A moment bootstrap for the pair-hopping model on a two-dimensional net with pentagons and three sites per cell at n = 1

Spin-½ electrons move on an infinite two-dimensional lattice with sites A, B and C in each cell. Each cell's bonds, with the far end's cell offset in brackets, are of three types:
  α: A–B, A–B(1,1)
  β: B–C, A–C(1,0)
  γ: C–C(1,1)
Coordination numbers are 3 for A and B, and 4 for C.

  H = Σ_bonds [−t T_ij − W P_ij],

with T_ij = Σ_σ (c†_iσ c_jσ + h.c.), n_i = n_i↑ + n_i↓ and P_ij = c†_i↑ c†_i↓ c_j↓ c_j↑ + h.c. Here t = 1 and W = −2. There is n = 1 electron per site, and e is the ground-state energy per site. Which families of operators raise the lower bound on e most?

Bounds on e are rounded outwards (lower ones down, upper ones up). Gaps and percentages come from the rounded bounds.

For any operators O_a, the matrix ⟨O_a† O_b⟩ is positive semidefinite. The expectation values (moments) of a ground state averaged over the symmetries of H obey this. So the least energy of all symmetric moments that do, and that have the given density, is a lower bound, which a sum of squares certifies. Sites are named by position, so B10 is site B of cell (1,0). The equations of motion
  [c↑(A00), H] = −[c↑(B00) + c↑(C10) + c↑(B11)] + 2 c†↓(A00) [c↓(B00) c↑(B00) + c↓(C10) c↑(C10) + c↓(B11) c↑(B11)],
  [c↑(C11), H] = −[c↑(C00) + c↑(A01) + c↑(B11) + c↑(C22)] + 2 c†↓(C11) [c↓(C00) c↑(C00) + c↓(A01) c↑(A01) + c↓(B11) c↑(B11) + c↓(C22) c↑(C22)]
suggest which O to try.

Positive density matrices on single bonds, kept throughout, give e ≥ −3.3334. At that optimum the amplitudes g = ⟨c†_i↑ c_j↑⟩ around site C have Σg² = 4 × 0.000² ≈ 0.000, within Pauli's limit ⟨n↑⟩(1 − ⟨n↑⟩) = 0.500 × 0.500 ≈ 0.250. Operators are taken from windows: those of radius 0 and 1, counted in bonds, around the sites A00 B00 C00 A11 B11 C11 hold 6 and 14 sites. Taking as O every c_i and c†_i in the largest window gains nothing at this precision. That optimum has Σg² = 4 × 0.000² ≈ 0.000. The site is empty, spin up, spin down or doubly occupied with probabilities 0.500, 0, 0 and 0.500, for which Cauchy–Schwarz allows 0(√0.500 + √0.500)² ≈ 0.000. Adding b_iσ = (2n_i,−σ − 1)c_iσ gains nothing at this precision.

Upper bounds come from trial states. Uncorrelated sites, filled at random, have energy 0. A Hartree–Fock state with no appreciable local spins and about equal densities on equivalent sites gives e ≤ −1.2332. Separate strips holding 9/10 of the bonds, in matrix-product states of bond dimension 120, give e ≤ −1.4919. A gap is the distance from a lower bound to −1.4919, relative to the energy 1.4919 gained over the uncorrelated sites.

Each round now tries every remaining family and keeps the best. One-site operators fill the window of radius 1, and the others that of radius 0, which has 6 bonds. Here a pair i, j is a bond; a triple i, j, k is any three connected sites; l is two bonds from i; ñ_i = n_i − 1; S is the spin. Adjoints and all spin components are included. The 3-site ρ is the density matrix of the sites A00 B00 B11, A00 B00 C00, A00 B10 C10, A00 C10 C21 and C00 C11 C22. A ground state also has ⟨[H, O]⟩ = 0, which is tried for number-conserving O of low degree whose equation needs no new moments. Each entry is the rise of the rounded lower bound, in percent of the distance 1.8415 from −3.3334 to the upper bound, and 0 stands for anything under 0.05.
family | new moments at first | round 1 | round 2 | round 3 | round 4 | round 5 | round 6
{n_i, n_i², S_i, c†_i c_j} | 215 | 20.9 | 1.9 | 0.6 | 0.6 | 0.4 | 0.2
{c_i c_i, c_i c_j} | 68 | 35.6 | 0.4 | 0.4 | 2.0 | kept | kept
ñ_i c_j | 142 | 0 | 2.4 | 2.6 | kept | kept | kept
S_i c_j | 164 | 0 | 0.9 | 1.0 | 0.5 | 0.8 | 0.7
c†_i c_j c_j | 140 | 0 | 6.8 | kept | kept | kept | kept
S_i S_j | 24 | 0 | 0 | 0 | 0 | 0 | 0
S_i b_j | 164 | 0 | 0.8 | 0.7 | 0.7 | 1.0 | kept
c_i c_j c_k | 129 | 0 | 0 | 0 | 0.1 | 0.1 | 0
c†_i c_l | 66 | 0 | 0 | 0 | 0 | 0 | 0
3-site ρ | 289 | 47.5 | kept | kept | kept | kept | kept
⟨[H, O]⟩ = 0 | 0 | no equations | 3.8 | 1.7 | 0.9 | 0.8 | 0.6
Once 3-site ρ is in, the gain from c†_i c_j c_j grows from 0% to 6.8%. Once 3-site ρ is in, the gain from ⟨[H, O]⟩ = 0 grows from 0% to 3.8%. Most of what {c_i c_i, c_i c_j} offered in round 1 is also supplied by 3-site ρ. Most of what {n_i, n_i², S_i, c†_i c_j} offered in round 1 is also supplied by 3-site ρ.

In the ladder each row adds to those above it. The last columns are some uncertified means at one optimum. Sums and limits use their unrounded values.
added | moments | largest matrix | seconds for this solve alone | lower bound | gap | T_ij on α | P_ij on α | T_ij on β | P_ij on β | P_ij on γ | Σg² | its Cauchy–Schwarz limit
bonds only | 30 | 4 | <0.1 | −3.3334 | 123% | 0.000 | −1.000 | 0.000 | −1.000 | −1.000 | 0.000 | 0.000
c_i | 52 | 14 | <0.1 | −3.3334 | 123% | 0.000 | −1.000 | 0.000 | −1.000 | −1.000 | 0.000 | 0.000
b_i | 106 | 28 | <0.1 | −3.3334 | 123% | 0.000 | −1.000 | 0.000 | −1.000 | −1.000 | 0.000 | 0.000
3-site ρ | 395 | 28 | 0.2 | −2.4582 | 65% | 0.257 | −0.609 | 0.257 | −0.609 | −0.609 | 0.016 | 0.070
c†_i c_j c_j | 497 | 40 | 0.3 | −2.3334 | 56% | 0.266 | −0.540 | 0.223 | −0.605 | −0.622 | 0.011 | 0.063
ñ_i c_j | 639 | 52 | 0.6 | −2.2851 | 53% | 0.189 | −0.555 | 0.161 | −0.625 | −0.652 | 0.005 | 0.050
{c_i c_i, c_i c_j} | 689 | 52 | 0.5 | −2.2476 | 51% | 0.345 | −0.462 | 0.288 | −0.550 | −0.595 | 0.018 | 0.086
S_i b_j | 893 | 64 | 0.5 | −2.2293 | 49% | 0.322 | −0.458 | 0.261 | −0.565 | −0.606 | 0.015 | 0.076
S_i c_j | 1177 | 76 | 1 | −2.2166 | 49% | 0.289 | −0.467 | 0.240 | −0.574 | −0.618 | 0.012 | 0.066
all the others at once | 1623 | 76 | 3 | −2.2002 | 47% | 0.266 | −0.472 | 0.188 | −0.598 | −0.633 | 0.007 | 0.048

From the bound −2.2166 after round 6, leaving out c†_i c_j c_j costs 0.1396; ñ_i c_j costs 0.0737; {c_i c_i, c_i c_j} costs 0.0521; b_i costs 0.0328; c_i costs 0.0295; 3-site ρ costs 0.0205; S_i b_j costs 0.0156; S_i c_j costs 0.0127.

The gap 0.7083 of the best bound splits among the terms of H by the difference of their uncertified means:
term | coefficient per site | mean in the bound | in the best trial state | part of the gap
T_ij on α bonds | −2/3 | 0.2662 | 0.1042 | 0.108
P_ij on α bonds | 4/3 | −0.4718 | −0.4516 | 0.027
T_ij on β bonds | −2/3 | 0.1876 | 0.1713 | 0.011
P_ij on β bonds | 4/3 | −0.5975 | −0.3483 | 0.332
T_ij on γ bonds | −1/3 | 0.1499 | 0.1700 | −0.007
P_ij on γ bonds | 2/3 | −0.6330 | −0.2776 | 0.237

Result: −2.2002 ≤ e ≤ −1.4919, a gap of 47%. The best mean-field energy found, −1.2332, is too high by 0.2587 to 0.9670.